Quantum bond vibrations in an acyclic C₁₂H₁₄ skeleton

In a Su–Schrieffer–Heeger model without Coulomb terms, 12 π electrons in all, each of spin ½, move on 12 carbon atoms, bonded along 1–2–3–4–5–6–7–8, 4–11–12, 5–10, 6–9. The one-electron matrix h has −t on each of the 11 bonds, and each t is the coordinate of its own untruncated oscillator, with the potential (t − 1)²/κ and the quantum ω. In units of an unstrained bond's hopping, κ = 1 and ω = 0.05. Enclose the ground energy E, counted from the free oscillators' zero-point energy.

Bounds are rounded outwards (lower ones down, upper ones up), and both terms of a bond's energy are rounded so as to lower it. The tables' gaps come from the printed numbers.

At t = 1, det(x + h) = (x − 1)(x + 1)(x¹⁰ − 10x⁸ + 32x⁶ − 37x⁴ + 12x² − 1). The occupied Hückel levels are −2.223, −1.718, −1.288, −1.000, −0.565, −0.360, which before rounding give −14.307. A Lewis structure that doubles 1–2, 3–4, 5–10, 6–9, 7–8, 11–12, at t = 2, gives E ≤ −6·3 = −18.

At any geometry the electrons' energy is at least −tr|X|, with X = h − μ, and tr|X| ≤ tr(A + XA⁻¹X)/2 for every matrix A > 0. That is quadratic in the t's, so H lies above a set of softened harmonic oscillators. For μ = 0 and a diagonal A, each atom adds −A/2. A bond gains −ct², with c the mean of 1/A on its two atoms, and its ground energy is −c/(1 − κc) + (ω/2)(√(1 − κc) − 1).
A = 2.4, as in McClelland's bound, gives E ≥ −12·1.2 − 11(0.7143 + 0.006) = −22.3233. Better, take A = 1.9 on the five atoms with one bond, 2.5 on the four atoms with two bonds and 2.8 on the three atoms with three bonds:
three bonds of type 1–2: c = 44/95, 1 − κc = 51/95, energy −0.8628 − 0.0067
two bonds of type 1–3: c = 235/532, 1 − κc = 297/532, energy −0.7913 − 0.0064
one bond of type 2–2: c = 2/5, 1 − κc = 3/5, energy −0.6667 − 0.0057
three bonds of type 2–3: c = 53/140, 1 − κc = 87/140, energy −0.6092 − 0.0053
two bonds of type 3–3: c = 5/14, 1 − κc = 9/14, energy −0.5556 − 0.005
So E ≥ −(5·1.9 + 4·2.5 + 3·2.8)/2 − 3·0.8695 − 2·0.7977 − 1·0.6724 − 3·0.6145 − 2·0.5606 = −21.791.

From above, relaxing the bonds to t = 1 + κp, with p the bond order, moves the levels to −3.40, −2.81, −2.22, −1.93, −1.29, −0.92, at an elastic cost of 5.497. From the unrounded levels, that determinant gives E ≤ −19.641, and mixing in states with one phonon and one electron–hole pair gives E ≤ −19.657 (20 ms). The unrounded levels' HOMO–LUMO gap goes from 0.720 to 1.837. The tables give upper minus lower bound relative to the upper bound's gain over Hückel, here 5.350. The choice A = |X|, with μ at the Fermi level, makes the inequality exact at one geometry. At the relaxed one its diagonal is 1.78, 2.29, 2.04, 2.39, 2.50, 2.50, 2.26, 1.85, 1.72, 1.71, 2.27, 1.83. The first two rows are worked above, and each later bound is a separate certificate with a full matrix A.
A | E ≥ | gap
a number | −22.3233 | 50%
by number of bonds | −21.791 | 40%
|X| with every t ≈ 1.64 | no bound: the oscillators are unstable | undefined
|X| at the relaxed geometry | −19.735 | 1.5%
optimized (7 ms) | −19.734 | 1.4%

At the relaxed geometry the comparison potential touches the true one and is convex, so for classical nuclei that geometry is the global minimum (to 10⁻⁶ in energy). The optimized A leaves frequencies of 0.49, 0.55, 0.57, 0.59, 0.63, 0.66, 0.72, 0.75, 0.76, 0.78, 0.80 times ω. Against the determinant it loses 0.093, 0.41% of that in the potential's minimum and 99.59% in zero-point energy, while the phonon admixture gains 0.016. Uncertified:
bonds | Hückel p | relaxed t | mean t in the lower bound
1–2 | 0.86 | 1.93 | 1.92
2–3 | 0.51 | 1.37 | 1.38
3–4 | 0.72 | 1.83 | 1.82
4–5 | 0.40 | 1.31 | 1.32
4–11 | 0.44 | 1.33 | 1.33
5–6 | 0.38 | 1.29 | 1.29
5–10 | 0.82 | 1.90 | 1.89
6–7 | 0.41 | 1.31 | 1.31
6–9 | 0.83 | 1.91 | 1.90
7–8 | 0.91 | 1.95 | 1.95
11–12 | 0.89 | 1.94 | 1.94

one change | range of relaxed t | E ≥, relaxed A | E ≥, optimized A | E ≤ | gap
ω = 0.03 | as above | −19.698 | −19.697 | −19.651 | 0.86%
ω = 0.3 | as above | −20.200 | −20.186 | −19.733 | 8.3%
ω = 0.5 | as above | −20.571 | −20.536 | −19.785 | 14%
ω = 1 | as above | −21.501 | −21.371 | −19.896 | 26%
κ = 0.1 | 1.04 to 1.09 | −14.838 | −14.838 | −14.826 | 2.3%
κ = 0.2 | 1.07 to 1.18 | −15.372 | −15.371 | −15.349 | 2.1%
κ = 0.3 | 1.10 to 1.28 | −15.908 | −15.908 | −15.876 | 2.0%
κ = 1.2 | 1.33 to 2.15 | −20.850 | −20.849 | −20.764 | 1.3%
κ = 1.5 | 1.39 to 2.44 | −22.536 | −22.536 | −22.440 | 1.2%